Bound states of a waveguide junction with four leads

· · · · · ↑ · ·
· · · · A B · ·
· · · C D · · ·
· · · · E F G ·
· ↑ · H I · · ·
← J K L M N O P
· Q R S · T · ·
· · · U · V → ·

The lettered columns are 2, 1, 1, 2, 1, 2 and 1 wide, and the rows, from the top, 1, 2, 2, 1, 2, 2 and 1 high. Each arrow continues its row or column to infinity. With hard walls, bound the eigenvalues λₙ of −∇² below the continuum.

Bounds are rounded outwards (lower ones down, upper ones up). Gaps and binding energies come from the printed numbers.

The leads are 1 and 2 wide, so the continuum's edge is π²/4 = 2.467401. Hersch's method gives each shared border its own number p, and adds p∫ψ² over that border to the energy on one side and −p∫ψ² on the other, which changes nothing in total. Each piece then separates into intervals with these Robin coefficients at their ends (∞ at walls), and λ₁ is at least the lowest piece's level. The table gives each interval's two coefficients and its ground state, with rounded constants and coordinates measured within the piece, and adds up the exact levels, each rounded down.

piece | x ends: ground state | y ends: ground state | level ≥
A | (∞, 2.3): sin(1.31x) | (−1.2, ∞): sinh(0.790(1−y)) | 1.720 − 0.625 = 1.095
B | (−2.3, ∞): sinh(2.25(1−x)) | (∞, 3): sin(2.46y) | −5.060 + 6.030 = 0.970
C | (∞, −1.4): sinh(1.14x) | (∞, ∞): sin(πy/2) | −1.301 + 2.467 = 1.166
D | (1.4, ∞): sin(1.21(2−x)) | (−0.7, 1.2): sinh(0.674(2−y) + 0.64) | 1.473 − 0.455 = 1.018
E | (∞, 1.2): sin(1.18x) | (−0.7, 0.7): exp(−0.7y) | 1.396 − 0.490 = 0.906
F | (−1.2, 1.2): exp(−1.2x) | (∞, ∞): sin(πy/2) | −1.440 + 2.467 = 1.027
G | (−1.2, ∞): sinh(1.18(2−x)) | (∞, ∞): sin(πy/2) | −1.390 + 2.467 = 1.077
H | (∞, −0.5): sin(1.17x) | (−1.1, ∞): sinh(0.553(1−y)) | 1.358 − 0.307 = 1.051
I | (0.5, ∞): sin(1.01(2−x)) | (−0.5, 0.7): sinh(0.375(1−y) + 0.60) | 1.028 − 0.141 = 0.887
J | (1.26, 0.1): sin(0.632x + 0.46) | (0.2, 1.26): sin(0.681(2−y) + 0.50) | 0.398 + 0.463 = 0.861
K | (−0.1, 0.1): exp(−0.1x) | (0.3, ∞): sin(0.940(2−y)) | −0.010 + 0.883 = 0.873
L | (−0.1, 0.4): cos(0.486x + 0.20) | (0.6, 1.1): cos(0.795y − 0.65) | 0.236 + 0.632 = 0.868
M | (−0.4, 1): sinh(0.268(2−x) + 0.27) | (∞, 0.5): sin(1.01y) | −0.072 + 1.028 = 0.956
N | (−1, 1.2): sinh(0.970(1−x) + 1.1) | (3, ∞): sin(1.36(2−y)) | −0.941 + 1.844 = 0.903
O | (−1.2, 1.4): sinh(1.20(2−x) + 1.3) | (∞, ∞): sin(πy/2) | −1.437 + 2.467 = 1.030
P | (−1.4, ∞): sinh(1.14(1−x)) | (∞, ∞): sin(πy/2) | −1.301 + 2.467 = 1.166
Q | (∞, −0.1): sin(0.716x) | (∞, −0.2): sin(0.632y) | 0.512 + 0.399 = 0.911
R | (0.1, 0.6): cos(0.782x − 0.13) | (∞, −0.3): sin(0.526y) | 0.611 + 0.277 = 0.888
S | (−0.6, ∞): sin(1.05(1−x)) | (3, −0.6): sinh(0.489y + 0.16) | 1.108 − 0.240 = 0.868
T | (∞, ∞): sin(πx) | (2.3, −3): cosh(3.00y + 1.0) | 9.869 − 9.001 = 0.868
U | (∞, ∞): sin(πx) | (∞, −3): sinh(2.98y) | 9.869 − 8.909 = 0.960
V | (∞, 3): sin(2.46x) | (∞, −2.3): sinh(2.25y) | 6.030 − 5.060 = 0.970

The leads at J, with p = −1.26, have π²/4 − 1.26² ≥ 0.879 and the leads at B and V, with p = −3, have π² − 3² ≥ 0.869. So λ₁ ≥ 0.861.

Cutting off a lead 1.5 widths down with a Robin wall of coefficient κ leaves a tail that costs at least its threshold minus κ². So λₙ is at least the smaller of that and the cut region's n-th level, which finite elements bound by Lehmann–Goerisch. The same functions, with tails that decay at the rate κ, give upper bounds. Binding is the edge minus the upper bound.

n | widest lead's κ | lower | upper | binding/edge | gap/binding
1 | 1.21 | 1.00252 | 1.00254 | 59.4% | 0.0014%
2 | 0.9715 | 1.52317 | 1.52322 | 38.3% | 0.0053%
3 | 0.7338 | 1.92860 | 1.92875 | 21.8% | 0.028%
4 | 0.5695 | 2.14291 | 2.14298 | 13.1% | 0.022%

Neumann cuts at the arrows' tails (Robin ones in narrower leads) leave level 5 at or above 2.520, so exactly four levels lie below the edge. The maps give the trial probabilities in percent (uncertified), with the sign of ψ, or ± where both signs matter.

n = 1, with 3% in the leads:
 ·  ·  · <1 <1  ·  ·
 ·  · <1 <1  ·  ·  ·
 ·  ·  · <1 <1 <1  ·
 ·  · <1  1  ·  ·  ·
31 19 10  4 <1 <1 <1
16 13  3  · <1  ·  ·
 ·  · <1  · <1  ·  ·

n = 2, with 1% in the leads:
  ·   ·   ·  <1  <1   ·   ·
  ·   ·  <1  +1   ·   ·   ·
  ·   ·   · +11  +1  <1   ·
  ·   ·  +2 +18   ·   ·   ·
 −8  ±1 +10 +38  +3  +1  <1
 −4  −1  <1   ·  <1   ·   ·
  ·   ·  <1   ·  <1   ·   ·

n = 3, with 2% in the leads:
  ·   ·   ·  +2  <1   ·   ·
  ·   ·  +3 +32   ·   ·   ·
  ·   ·   · +36  +7  +2   ·
  ·   ·  <1  ±1   ·   ·   ·
 +4  −1  −4  −5  −1  <1  <1
 <1  <1  <1   ·  <1   ·   ·
  ·   ·  <1   ·  <1   ·   ·

n = 4, with 25% in the leads:
  ·   ·   ·  <1  <1   ·   ·
  ·   ·  <1  −4   ·   ·   ·
  ·   ·   ·  ±1  <1  <1   ·
  ·   ·  <1  +1   ·   ·   ·
+32  −4  −2  +4  +1  +1  <1
 −6 −14  −5   ·  <1   ·   ·
  ·   ·  <1   ·  <1   ·   ·